Two-sided bounds for a Dirac particle in a charge screened by an exponential cloud

In the continuum in three dimensions (ħ = c = 1, unit mass), the radial Dirac equations are G′ + κG/r = (1 + E − V)F and F′ − κF/r = (1 − E + V)G, with V = −0.8(1/r + 0.01)e^(−0.02r). The less singular solution is taken at r = 0. Bound the lowest level above −1 for κ = −3 (3d5/2), κ = 2 (3d3/2) and κ = −4 (4f7/2). Errors are relative to the binding energy 1 − E.

Bounds are rounded outwards (lower ones down, upper ones up). Errors come from the printed numbers.

Eliminating F shows that Q = ∫[(G′ + κG/r)²/(1 + E − V) + (1 − E + V)G²] dr vanishes on an eigenfunction. Its denominator is positive for E > −1, as V ≤ 0. Completing the square with any guess y(r) for −F/G gives Q ≥ ∫(1 + y²)(L − E)G² dr, where L = V + (1 − y² + y′ − 2κy/r)/(1 + y²). So E ≥ inf L. Since Q falls as E rises, any G with Q < 0 at a trial energy under 1 puts a level below it (Talman's minimax). Averages are taken in G². From a simple start, and with coefficients from convex optimization, each step adds the term that does best and can be rounded and proved in interval arithmetic, with near ties going to the shorter formula. A few of the others, picked by rank, are compared with it, using unrounded and uncertified optima. The tables give L at a few radii, the lower bound's error, and the time to round and prove it. Errors are measured from the middle of a validated node count's interval.

Take κ = −3 (3d5/2). As V ≥ −0.8/r, E ≥ √(1 − (0.8/3)²) ≥ 0.9637 (28%).
1. With y = 0.136, L = V + (0.981504 + 0.816/r)/1.018496 ≥ 0.9636, tightest at r = ∞.
2. Adding 1/(50 + r) removes 97% of the error. That gain would be 99% as large with e^(−0.02r) and 67% with r/√(0.25 + r²). With y = 0.12 + 0.95/(50 + r), y′ + 6y/r = 0.72/r + 4.75(60 + r)/(r(50 + r)²) and L ≥ 0.97147, tightest at r ≈ 11.
3. Adding r e^(−0.02r) removes 99% of the error. That gain would be 95% as large with r/(2500 + r²) and 33% with r/(5 + r). With y = 0.11979 + 0.8017/(50 + r) + 0.00029714r e^(−0.02r), y′ + 6y/r = 0.71874/r + 4.0085(60 + r)/(r(50 + r)²) + 0.0000059428(350 − r)e^(−0.02r) and L ≥ 0.9717031, tightest at r ≈ 6.3 and 15.
A node count gives 0.971704273 < E < 0.971704274.
step | L(4) | L(7.8) | L(12) | L(18) | L(30) | error | time
1 | 0.9720 | 0.9718 | 0.9717 | 0.9716 | 0.9714 | 29% | 20 ms
2 | 0.97307 | 0.97161 | 0.97150 | 0.97182 | 0.97257 | 0.83% | 90 ms
3 | 0.9717061 | 0.9717034 | 0.9717036 | 0.9717037 | 0.9717328 | 0.0041% | 0.2 s
G = r³ e^(−0.28r) has ⟨V⟩ ≈ −0.06674811 and ⟨0.28²/(1.971723 − V)⟩ ≈ 0.03847015, whose sum is below −0.028277, so E ≤ 0.971723 (0.066%). G = r^2.88 e^(−0.265r) has ⟨V⟩ ≈ −0.0656959151 and ⟨(0.12/r + 0.265)²/(1.9717044 − V)⟩ ≈ 0.0374002294, whose sum is below −0.0282956, so E ≤ 0.9717044 (0.00045%). The Schrödinger equation gives about 0.972355, rest mass included, which these bounds exclude even without the node count.

Take κ = 2 (3d3/2).
1. With y = −0.21, L = V + (0.9559 + 0.84/r)/1.0441 ≥ 0.9155, tightest at r = ∞.
2. Adding 1/(0.5 + r) removes 97% of the error. That gain would be 97% as large with r/√(25 + r²). With y = 0.1255 − 2.4/(0.5 + r), y′ − 4y/r = −0.502/r + 9.6(2 + 5r)/(r(1 + 2r)²) and L ≥ 0.9689, tightest at r ≈ 7.8 and ∞.
3. Adding r e^(−0.05r) removes 92% of the error. That gain would be 98% as large with r/(400 + r²). With y = 0.123 − 2.453/(0.5 + r) + 0.00158r e^(−0.05r), y′ − 4y/r = −0.492/r + 9.812(2 + 5r)/(r(1 + 2r)²) − 0.000079(60 + r)e^(−0.05r) and L ≥ 0.97018, tightest at r ≈ 6.8, 17 and ∞.
A node count gives 0.97028986 < E < 0.97028987.
step | L(4) | L(7.2) | L(11) | L(17) | L(30) | error | time
1 | 0.9246 | 0.9241 | 0.9239 | 0.9237 | 0.9233 | 184% | 20 ms
2 | 0.9741 | 0.9689 | 0.9695 | 0.9711 | 0.9729 | 4.7% | 0.2 s
3 | 0.97108 | 0.97019 | 0.97025 | 0.97020 | 0.97073 | 0.37% | 0.2 s
G = r³ e^(−0.29r) has ⟨V⟩ ≈ −0.06940965 and ⟨(5/r − 0.29)²/(1.970373 − V)⟩ ≈ 0.03978196, whose sum is below −0.029627, so E ≤ 0.970373 (0.28%). G = r^2.71 e^(−0.265r) has ⟨V⟩ ≈ −0.070306267 and ⟨(4.71/r − 0.265)²/(1.9702925 − V)⟩ ≈ 0.040598705, whose sum is below −0.0297075, so E ≤ 0.9702925 (0.0089%).

Take κ = −4 (4f7/2). As V ≥ −0.8/r, E ≥ √(1 − (0.8/4)²) ≥ 0.9797 (63%).
1. With y = 0.102, L = V + (0.989596 + 0.816/r)/1.010404 ≥ 0.9794, tightest at r = ∞.
2. Adding 1/(100 + r) removes 98% of the error. That gain would be 99.6% as large with e^(−0.01r). With y = 0.079 + 2.55/(100 + r), y′ + 8y/r = 0.632/r + 2.55(800 + 7r)/(r(100 + r)²) and L ≥ 0.98744, tightest at r ≈ 19.
3. Adding e^(−0.02r) removes 99% of the error. That gain would be 99.8% as large with r e^(−0.01r). With y = 0.053 + 9.116/(100 + r) − 0.042969e^(−0.02r), y′ + 8y/r = 0.424/r + 9.116(800 + 7r)/(r(100 + r)²) + 0.00085938(r − 400)e^(−0.02r)/r and L ≥ 0.9875687, tightest at r ≈ 15 and 30.
A node count gives 0.987570016 < E < 0.987570017.
step | L(9) | L(15) | L(21) | L(30) | L(40) | error | time
1 | 0.9882 | 0.9878 | 0.9876 | 0.9873 | 0.9870 | 66% | 20 ms
2 | 0.98818 | 0.98752 | 0.98746 | 0.98761 | 0.98783 | 1.0% | 0.1 s
3 | 0.9875776 | 0.9875688 | 0.9875695 | 0.9875688 | 0.9875741 | 0.011% | 0.2 s
G = r⁴ e^(−0.2r) has ⟨V⟩ ≈ −0.032230446 and ⟨0.2²/(1.9875746 − V)⟩ ≈ 0.019804971, whose sum is below −0.0124254, so E ≤ 0.9875746 (0.037%). G = r^3.88 e^(−0.196r) has ⟨V⟩ ≈ −0.0326404404 and ⟨(0.12/r + 0.196)²/(1.9875702 − V)⟩ ≈ 0.0202105688, whose sum is below −0.0124298, so E ≤ 0.9875702 (0.0015%).

Without the node counts, the best bounds above put E(2) − E(−3) between −0.00153 and −0.00141, which fixes the sign of this spin–orbit splitting, and E(−4) − E(2) between 0.01727 and 0.01740.